Cutting a 16-site piece of the square lattice into fragments: lower bounds in the Hubbard model

The sites, with one orbital each, lie on a square grid:

 1   2   3   4   5   6
 7   8   9  10  11  12
13  14          15  16

The 22 nearest-neighbour bonds are 1–2–3–4–5–6, 7–8–9–10–11–12, 13–14, 15–16, 1–7, 2–8, 3–9, 4–10, 5–11, 6–12, 7–13, 8–14, 11–15 and 12–16. The Hamiltonian is H = −t Σ hᵢⱼ + U Σ nᵢ↑nᵢ↓, where hᵢⱼ = Σσ (c†ᵢσ cⱼσ + h.c.) hops along a bond. Here t = 1 and U = 12, so energies are in units of t.

We bound E₀, the lowest energy of this finite lattice model with 10 electrons, using interacting pieces of at most six sites.

Bounds are rounded outwards (lower ones down, upper ones up, after a tiny safety margin that can shift even round values), unless marked “about”. Gaps and percentages come from the printed numbers.

From above, the best determinant found, with Sᶻ = 5, gives −10.359 and a matrix-product state of bond dimension 200 gives E₀ ≤ −12.937, with a hopping energy of −14.5. For a lower bound, put xᵢ = nᵢ − 1 and qᵢ = xᵢ²/2. Since Σxᵢ = −6, the on-site terms equal 12Σqᵢ − 36, and any multiple μ(Σxᵢ + 6) can be subtracted. If H is cut into pieces, E₀ is at least the sum of their lowest eigenvalues, each taken over all electron numbers N and spins S (Anderson's bound).

Start with the bonds. Each term is shared equally among those of the 22 pieces that contain it. Here μ = −5.4, which leaves a constant of −3.6. Like pieces share a row.

piece | how many | N, S | energy ≥
−h₁₂ + 6q₁ + 4q₂ + 2.7x₁ + 1.8x₂ | 6 | 1, 1/2 | −0.752
−h₂₃ + 4(q₂ + q₃) + 1.8(x₂ + x₃) | 6 | 2, 0 | −0.829
−h₂₈ + 4q₂ + 3q₈ + 1.8x₂ + 1.35x₈ | 6 | 2, 0 | −0.916
−h₈,₁₄ + 3q₈ + 6q₁₄ + 1.35x₈ + 2.7x₁₄ | 2 | 2, 0 | −0.807
−h₁₃,₁₄ + 6(q₁₃ + q₁₄) + 2.7(x₁₃ + x₁₄) | 2 | 1, 1/2 | −0.701

So E₀ ≥ −3.6 − 6×0.752 − 6×0.829 − 6×0.916 − 2×0.807 − 2×0.701 = −21.598. The pieces' ground states disagree: ⟨q₂⟩ is 0.073 in {2, 3} but 0.262 in {1, 2} (the symmetry-averaged trial state has 0.189). Moving a little of a term to the piece where it contributes the higher energy raises the sum.

The next table tunes the shares, then adds a free-electron piece that spans the whole graph (its minimum is −Σ|one-electron levels|), and then lets overlapping pieces trade terms Sᵢ·Sⱼ, xᵢxⱼ and longer hops that cancel in the sum. Each entry has its own tuned μ.

pieces | how many | sites in each | equal | tuned | free piece | trades | gap/hopping energy | seconds
bonds | 22 | 2 | −21.38 | −20.95 | −18.55 | −18.55 | 39% | 1.4
stars (a site and its neighbours) | 16 | 3–5 | −17.91 | −16.55 | −16.55 | −15.82 | 20% | 3.7
connected triples | 42 | 3 | −20.41 | −19.61 | −18.02 | −17.19 | 29% | 5.6
squares | 7 | 4 | −16.19 | −15.98 | −15.97 | −15.67 | 19% | 1.0
connected sets of four | 75 | 4 | −18.04 | −15.76 | −15.76 | −15.28 | 16% | 48
fused squares (joined in pairs where they share a bond) | 6 | 6 | −14.49 | −14.07 | −14.07 | −14.04 | 7.6% | 8.8

For the fused squares, the three steps remove 27%, 0% and 2% of the equal shares' gap. Without the free piece, the tuned bonds and connected triples do worse than simply dropping U, which gives about −19.27.

Here is a whole certificate on the fused squares, with the shares from the column “tuned” rounded. Here μ = −5.65, which leaves a constant of −2.1. Copies are images under the twofold symmetry of H. A piece's slack is its mean in the symmetry-averaged trial state less its bound.

piece | copies | N, S | energy ≥ | slack
−0.5h₁₂ − 0.25h₁₇ − 0.45h₂₃ − 0.3(h₂₈ + h₇₈) − 0.2h₃₉ − 0.4h₈₉ + 4.65q₁ + 5.65q₂ + 2.65q₃ + 1.95q₇ + 3.1q₈ + 2q₉ + 2.2x₁ + 2.5x₂ + 1.3x₃ + 1.05x₇ + 1.55x₈ + x₉ | 2 | 3, 1/2 | −1.408 | 0.167
−0.5(h₁₂ + h₂₈) − 0.75h₁₇ − 0.7h₇₈ − (h₇,₁₃ + h₈,₁₄ + h₁₃,₁₄) + 7.35q₁ + 3.65q₂ + 10.05q₇ + 6.4q₈ + 12(q₁₃ + q₁₄) + 3.45x₁ + 1.8x₂ + 4.6x₇ + 2.75x₈ + 5.65(x₁₃ + x₁₄) | 2 | 4, 1 | −2.783 | 0.138
−0.55h₂₃ − 0.2(h₂₈ + h₄,₁₀) − 0.5(h₃₄ + h₉,₁₀) − 0.6(h₃₉ + h₈₉) + 2.7q₂ + 6.9q₃ + 2.45(q₄ + q₁₀) + 2.5q₈ + 7.55q₉ + 1.35(x₂ + x₈) + 3.1x₃ + 1.25(x₄ + x₁₀) + 3.4x₉ | 2 | 3, 1/2 | −1.806 | 0.273

So E₀ ≥ −2.1 − 2×1.408 − 2×2.783 − 2×1.806 = −14.094. The slacks of all copies add up to 1.156, which is this certificate's gap up to rounding, and 47% of that lies in the piece on {2, 3, 4, 8, 9, 10} and its image. The best entry in the table of all the cuts gives −14.04 ≤ E₀ ≤ −12.937.